Weighted clusters for the spin-1/2 XXZ model on the J₁–J₂ triangular lattice, J = (1, 0.4), Δ = 0.5

Spins 1/2 sit on the infinite J₁–J₂ triangular lattice. Its 2D cell has one site (A), and A(1,0) is A shifted by (1,0) cells. Each cell's six bonds form two symmetry classes:
class 1, J₁ = 1: A–A(1,0), A–A(0,1), A–A(1,−1) (first neighbours, making a connected net)
class 2, J₂ = 0.4: A–A(1,1), A–A(2,−1), A–A(1,−2) (second neighbours, making separate nets)
H = Σ J (SˣᵢSˣⱼ + SʸᵢSʸⱼ + Δ SᶻᵢSᶻⱼ) counts each bond once, with Δ = 0.5 and ħ = 1. Bound the ground-state energy per site, e.

Bounds are rounded outwards (lower ones down, upper ones up). Gaps and percentages come from the printed numbers.

Let t₁, t₂ be the means of ⟨SˣSˣ + SʸSʸ⟩ over each class and z₁, z₂ those of ⟨SᶻSᶻ⟩ over each class. Then e = 3t₁ + 1.2 t₂ + 1.5 z₁ + 0.6 z₂. One bond splits by its total Sᶻ, with levels −0.625, 0.375, 0.125 in class 1; −0.25, 0.15, 0.05 in class 2. Term by term, e ≥ −3 × 0.625 − 3 × 0.25 = −2.6250.

Any state bounds e from above. These repeat a unit along the given cell vectors, perhaps with commuting or disjoint gates on top, so that interval arithmetic can evaluate them on the infinite lattice.
optimized unit | repeated by | e ≤
two unentangled spins | (1,0) (1,−2) | −0.35 + 10⁻⁶
two spins with 12 commuting gates exp(−iθSᶻSᶻ), one a bond, in local axes | (1,0) (1,−2) | −0.4417
one 16-site cluster | (4,−4) (2,2) | −0.4294
one 16-site cluster joined by three 4-site gates | (4,−4) (2,2) | −0.4507

For Anderson's cluster bound, spread one cell's total couplings, 3 for t₁, 1.2 for t₂, 1.5 for z₁ and 0.6 for z₂, over the matching terms in a cluster, to make an operator W. Averaged over its symmetry copies, ⟨W⟩ = e in the ground state, so e ≥ λ for its lowest eigenvalue λ. The weights can be tuned, and other terms added with weights that cancel over equivalent places, since neither changes that average. These are six of 50 clusters tried with tuned weights, each the best trade-off of bound and simplicity in its size range, except V, picked as a weaker contrast:
I, A with four of its twelve neighbours: A, A(−1,0), A(0,−1), A(−1,1), A(1,0)
II, A with six of its twelve neighbours: A, A(1,0), A(−1,0), A(0,1), A(0,−1), A(1,−1), A(−1,1)
III, A with eight of its twelve neighbours: A, A(−1,0), A(0,−1), A(−1,1), A(1,0), A(0,1), A(1,−1), A(−1,−1), A(−2,1)
IV, a class-1 triangle with nine of its 18 neighbours: A, A(1,0), A(0,1), A(1,1), A(1,−1), A(−1,1), A(−1,0), A(0,−1), A(2,0), A(0,2), A(2,−1), A(−1,2)
V, a class-2 triangle with nine of its 22 neighbours: A, A(1,1), A(−1,2), A(1,0), A(−1,1), A(0,2), A(−1,0), A(2,0), A(1,−1), A(1,2), A(−2,2), A(−1,3)
VI, A with its twelve neighbours: A, A(1,0), A(−1,0), A(0,1), A(0,−1), A(1,−1), A(−1,1), A(1,1), A(−1,−1), A(2,−1), A(−2,1), A(1,−2), A(−1,2)

The table has certified lower bounds on e, with the number of free weights in brackets. The gap is from a row's best bound to the best trial state's energy, relative to that energy's magnitude, 0.4507.
cluster | sites | bonds by class | equal weights | tuned weights | added pair terms | added four-site terms | gap | seconds
I | 5 | 6+3 | −0.7199 | −0.6941 (8) | none free | −0.6857 (12) | 52% | <0.1
II | 7 | 12+6 | −0.5994 | −0.5932 (2) | none free | −0.5932 (3) | 32% | 0.2
III | 9 | 16+9 | −0.6150 | −0.5481 (26) | −0.5451 (34) | not run | 21% | 0.7
IV | 12 | 24+15 | −0.5717 | −0.5172 (12) | −0.5109 (18) | not run | 13% | 3
V | 12 | 18+12 | −0.7452 | −0.7118 (4) | −0.7118 (6) | −0.6997 (50) | 55% | 9
VI | 13 | 24+18 | −0.5771 | −0.5093 (8) | −0.5078 (10) | not run | 13% | 3
On VI, tuned weights close 54% of the gap from −0.5771 and added pair terms 1.2%. The 9 sites of III beat the 12 of V by 0.1546.

Number the sites of II from 1 to 7. Each row's terms share its weight evenly.
for | terms | equal weight | mean in a ground state of that W | tuned weight
t₁ | 1–2, 1–3, 1–4, 1–5, 1–6, 1–7 | 1.5 | −0.118 | 1.8
t₁ | 2–4, 2–6, 3–5, 3–7, 4–7, 5–6 | 1.5 | −0.147 | 1.2
t₂ | 2–5, 2–7, 3–4, 3–6, 4–6, 5–7 | 1.2 | −0.087 | 1.2
z₁ | 1–2, 1–3, 1–4, 1–5, 1–6, 1–7 | 0.75 | −0.044 | 1
z₁ | 2–4, 2–6, 3–5, 3–7, 4–7, 5–6 | 0.75 | −0.065 | 0.5
z₂ | 2–5, 2–7, 3–4, 3–6, 4–6, 5–7 | 0.6 | −0.027 | 0.6
Equal weights let t₁ be −0.147 on 2–4 but −0.118 on the equivalent 1–2. Tuning gives these two terms the weights 0.20 and 0.30, and both means become −0.118 in a mixture of the tuned W's lowest states. For total Sᶻ = 1/2, 3/2, 5/2, 7/2, W's lowest levels are −0.5933, −0.4366, −0.1434, 0.5250. With these rounded weights, interval Cholesky factorization proves W ≥ −0.5934, so e ≥ −0.5934. The table's −0.5932 comes from a separate certificate, with the weights tuned to seven decimals.

The best lower bound is the table's entry for VI with added pair terms, whose certificate isn't printed. So −0.5078 ≤ e ≤ −0.4507, which is 0.1007 to 0.1578 below the unentangled state's −0.35. Diagonalizing 16 sites with periods (4,−4) (1,3) gives an uncertified −0.4825.
uncertified mean | optimum of cluster VI | best trial state | difference × coefficient in e
t₁ | −0.1155 | −0.1076 | 0.0237
t₂ | −0.0824 | −0.0627 | 0.0236
z₁ | −0.0384 | −0.0341 | 0.0065
z₂ | −0.0079 | −0.0027 | 0.0031
The last column adds up to 0.0569, which differs from cluster VI's gap of 0.0571 owing to rounding.

Retuning cluster IV, without added terms, at other values of Δ gives these bounds, beside its uncertified means:
Δ | e ≥ | t₁ | t₂ | z₁ | z₂
−0.1 | −0.4447 | −0.11 | −0.10 | −0.03 | −0.01
0.1 | −0.4664 | −0.11 | −0.10 | −0.03 | −0.02
0.3 | −0.4905 | −0.11 | −0.09 | −0.04 | −0.02
0.7 | −0.5466 | −0.11 | −0.09 | −0.04 | −0.02
0.9 | −0.5800 | −0.11 | −0.08 | −0.05 | −0.03
1.3 | −0.6662 | −0.09 | −0.06 | −0.06 | −0.05
Used as a trial state at another Δ, the original ground state has energy e + (3z₁ + 1.2 z₂)(Δ − 0.5), which can't be below that row's bound. Since e ≤ −0.4507, Δ = 1.3 gives 3z₁ + 1.2 z₂ ≥ (−0.6662 + 0.4507)/0.8 ≥ −0.270 and Δ = −0.1 gives 3z₁ + 1.2 z₂ ≤ (−0.4447 + 0.4507)/(−0.6) ≤ −0.010.